Casimir inequalities for a spin-(½, 1, ½, ½) Heisenberg strip with four sites and two triangles per cell

Each cell n ∈ ℤ has spins aₙ, bₙ, cₙ and dₙ of lengths ½, 1, ½ and ½ (ħ = 1), and

H = Σₙ [aₙ·bₙ + bₙ·dₙ + aₙ·cₙ + cₙ·dₙ + bₙ·cₙ + bₙ·bₙ₊₁].

Bound the ground-state energy per cell, e, in exact rationals by adding angular momenta.

Bounds and percentage ranges are rounded outwards (lower ends down, upper ends up), but a fraction's decimal after ≈ is rounded to the nearest. The gap and percentages come from the printed bounds.

Averaged over n, let x = ⟨aₙ·bₙ + bₙ·dₙ⟩/2, y = ⟨aₙ·cₙ + cₙ·dₙ⟩/2, z = ⟨bₙ·cₙ⟩ and u = ⟨bₙ·bₙ₊₁⟩, so that e = 2x + 2y + z + u. A block here is two groups of spins, with one coupling inside each and one between them. The pairs in a group of total length A add up to [A(A + 1) − Σs(s + 1)]/2, and groups of lengths A ≥ B have a scalar product in [−B(A + 1), AB]. A block's lowest level, averaged over its images under the lattice's symmetries, is a linear inequality on the means, and a linear program combines these.

Single bonds give x ≥ −1, y ≥ −3/4, z ≥ −1 and u ≥ −2, so e ≥ −2 − 3/2 − 1 − 2 = −13/2 = −6.5.

Blocks of three spins:
- With a₁ + c₁ of length 0 or 1, b₁·(a₁ + c₁) + 2 a₁·c₁ is at least 0 − 3/2 = −3/2 or −2 + 1/2 = −3/2, so x + 2y + z ≥ −3/2 (the last optimum had −7/2).
- b₂·(b₁ + b₃) ≥ −1×(2 + 1), so u ≥ −3/2 (was −2).
Then e = x + (x + 2y + z) + u ≥ −1 − 3/2 − 3/2 = −4. An optimal point is x = −1, y = 1/4, z = −1, u = −3/2.

Blocks of four spins:
- With b₁ + c₁ of length ½ or 3/2, (a₁ + d₁)·(b₁ + c₁) + b₁·c₁ is at least −1 − 1 = −2 or −5/2 + 1/2 = −2, so 2x + 2y + z ≥ −2 (was −5/2).
- b₂·(b₁ + a₂ + b₃) ≥ −1×(5/2 + 1), so x + 2u ≥ −7/2 (was −4).
Then e = (1/2)(x + 2y + z) + (1/2)(2x + 2y + z) + (1/2)(x + 2u) ≥ −3/4 − 1 − 7/4 = −7/2 = −3.5. An optimal point is x = −1/2, y = −1/4, z = −1/2, u = −3/2. Such blocks of five or six gain nothing in x, y, z and u alone.

Bring in the uncoupled p = ⟨aₙ·bₙ₊₁ + bₙ·aₙ₊₁ + bₙ·dₙ₊₁ + dₙ·bₙ₊₁⟩/4, q = ⟨aₙ·dₙ⟩ and r = ⟨bₙ·cₙ₊₁ + cₙ·bₙ₊₁⟩/2, which must cancel in the end:
- With a₂ + b₂ + c₂ + d₂ of length ½, 3/2 or 5/2, (b₁ + b₃)·(a₂ + b₂ + c₂ + d₂) + 2 (a₂·b₂ + a₂·c₂ + a₂·d₂ + b₂·c₂ + b₂·d₂ + c₂·d₂) is at least −3/2 − 7/2 = −5, −9/2 − 1/2 = −5 or −7 + 9/2 = −5/2, so 2x + 2y + z + u + 2p + q + r ≥ −5/2.
- With a₂ + b₂ + c₂ of length 0, 1 or 2, 2 (b₁ + d₂ + b₃)·(a₂ + b₂ + c₂) + 7 (a₂·b₂ + a₂·c₂ + b₂·c₂) is at least 0 − 49/4 = −49/4, −7 − 21/4 = −49/4 or −14 + 35/4 = −21/4, so 9x + 9y + 7z + 4u + 4p + 2q + 4r ≥ −49/4.
- b₂·(b₁ + a₂ + d₂ + b₃) ≥ −1×(3 + 1), so x + u ≥ −2.
- With a₁ + c₁ + d₁ of length ½ or 3/2, −3 b₂·(a₁ + c₁ + d₁) + 2 (a₁·c₁ + a₁·d₁ + c₁·d₁) is at least −3/2 − 3/2 = −3 or −9/2 + 3/2 = −3, so 4y − 6p + 2q − 3r ≥ −3.
- With c₁ + d₁ of length 0 or 1, −b₂·(c₁ + d₁) + c₁·d₁ is at least 0 − 3/4 = −3/4 or −1 + 1/4 = −3/4, so y − p − r ≥ −3/4.
- a₁·d₁ ≤ ½×½, so q ≤ 1/4.
Then e = (8/39)(2x + 2y + z) + (1/13)(2x + 2y + z + u + 2p + q + r) + (4/39)(9x + 9y + 7z + 4u + 4p + 2q + 4r) + (20/39)(x + u) + (1/39)(4y − 6p + 2q − 3r) + (16/39)(y − p − r) − (1/3)q ≥ −16/39 − 5/26 − 49/39 − 40/39 − 1/13 − 4/13 − 1/12 = −523/156 ≈ −3.3526. An optimal point is x = −101/156, y = −11/26, z = 11/78, u = −211/156, p = 43/156, q = 1/4, r = 2/39.

Bring in the uncoupled t = ⟨bₙ·bₙ₊₂⟩, which must cancel in the end:
- With b₁ + a₂ + c₂ + d₂ + b₃ of length ½, 3/2, 5/2 or 7/2, 7 b₂·(b₁ + a₂ + c₂ + d₂ + b₃) + 2 (b₁·a₂ + b₁·c₂ + b₁·d₂ + b₁·b₃ + a₂·c₂ + a₂·d₂ + a₂·b₃ + c₂·d₂ + c₂·b₃ + d₂·b₃) is at least −7 − 11/2 = −25/2, −35/2 − 5/2 = −20, −49/2 + 5/2 = −22 or −63/2 + 19/2 = −22, so 14x + 4y + 7z + 14u + 8p + 2q + 4r + 2t ≥ −22.
- c₁·(a₁ + d₁) ≥ −½×(1 + 1), so y ≥ −1/2.
- b₁·b₃ ≤ 1×1, so t ≤ 1.
Then e = (1/2)(2x + 2y + z) + (1/14)(14x + 4y + 7z + 14u + 8p + 2q + 4r + 2t) + (1/3)y + (2/21)(4y − 6p + 2q − 3r) − (1/3)q − (1/7)t ≥ −1 − 11/7 − 1/6 − 2/7 − 1/12 − 1/7 = −13/4 = −3.25. An optimal point is x = −3/4, y = −1/2, z = 1/2, u = −5/4, p = 1/2, q = 1/4, r = −1/2, t = 1.

All two-group blocks of up to six among nine consecutive spins (ordered a₁, b₁, c₁, d₁, a₂, …), with 18 unknowns, stay at −13/4. The uncoupled p, q, r and t were picked with hindsight, by trying subsets of the means in this program's certificate.

From above, take products of blocks in which two groups at full length are coupled to their least total spin. The projection theorem gives the moments, and a bond between blocks has their product. Periods of 1 and 2 cells were searched.
- Single spins, repeated every two cells: point a₁, c₁, d₁, b₂ up and b₁, a₂, c₂, d₂ down. Then x = −1/2, y = 1/4, z = −1/2 and u = −1, so e ≤ −2.
- Pairs, repeated every two cells: couple c₁ with d₁ to a singlet, so that ⟨c₁·d₁⟩ = −3/4; likewise c₂ with d₂; point a₁, b₂ up and b₁, a₂ down. Then x = (−2×1/2 + 2×0)/4 = −1/4, y = (−2×3/4 + 2×0)/4 = −3/8, z = 0 and u = −1, so e ≤ −9/4 = −2.25.
- Up to five spins, repeated every two cells: couple a₁ + d₁ (spin 1) with c₁ to total spin ½, pointing up, so that, for example, ⟨a₁·c₁⟩ = −1/2, ⟨aᶻ₁⟩ = 1/3 and ⟨cᶻ₁⟩ = −1/6; couple a₂ + c₂ + d₂ + b₃ (spin 5/2) with b₂ to total spin 3/2, pointing down, so that, for example, ⟨a₂·b₂⟩ = −7/10, ⟨b₂·b₃⟩ = −7/5, ⟨aᶻ₂⟩ = −21/50, ⟨bᶻ₃⟩ = −21/25 and ⟨bᶻ₂⟩ = 3/5. Then x = (−2×7/25 − 2×7/10)/4 = −49/100, y = (−2×1/2 + 2×1/4)/4 = −1/8, z = (7/50 − 7/10)/2 = −7/25 and u = (−63/125 − 7/5)/2 = −119/125, so e ≤ −1231/500 = −2.462.

Numerically, weighted clusters of 11 spins certify e ≥ −3.141 (0.8 s for the best cluster tried), and a matrix-product state of bond dimension 32 certifies e ≤ −3.021 (2 s). The gap between the rational bounds −13/4 and −1231/500 is 0.788, about 26% of |e| ≈ 3.021. By the numerical bounds, the rational lower bound's own error is 13 to 30% of that gap.

The matrix-product state has x = −0.559, y = −0.500, z = 0.280, u = −1.183, p = 0.289, q = 0.250, r = −0.144 and t = 0.688 (uncertified). Its excess over −13/4, which includes its own error, is the sum of each inequality's slack times its multiplier:

inequality | slack | multiplier | product
2x + 2y + z ≥ −2 | 0.162 | 1/2 | 0.081
14x + 4y + 7z + 14u + 8p + 2q + 4r + 2t ≥ −22 | 1.184 | 1/14 | 0.085
y ≥ −1/2 | 0.000 | 1/3 | 0.000
4y − 6p + 2q − 3r ≥ −3 | 0.198 | 2/21 | 0.019
q ≤ 1/4 | 0.000 | 1/3 | 0.000
t ≤ 1 | 0.312 | 1/7 | 0.045

These products, from the rounded means, add up to 0.230.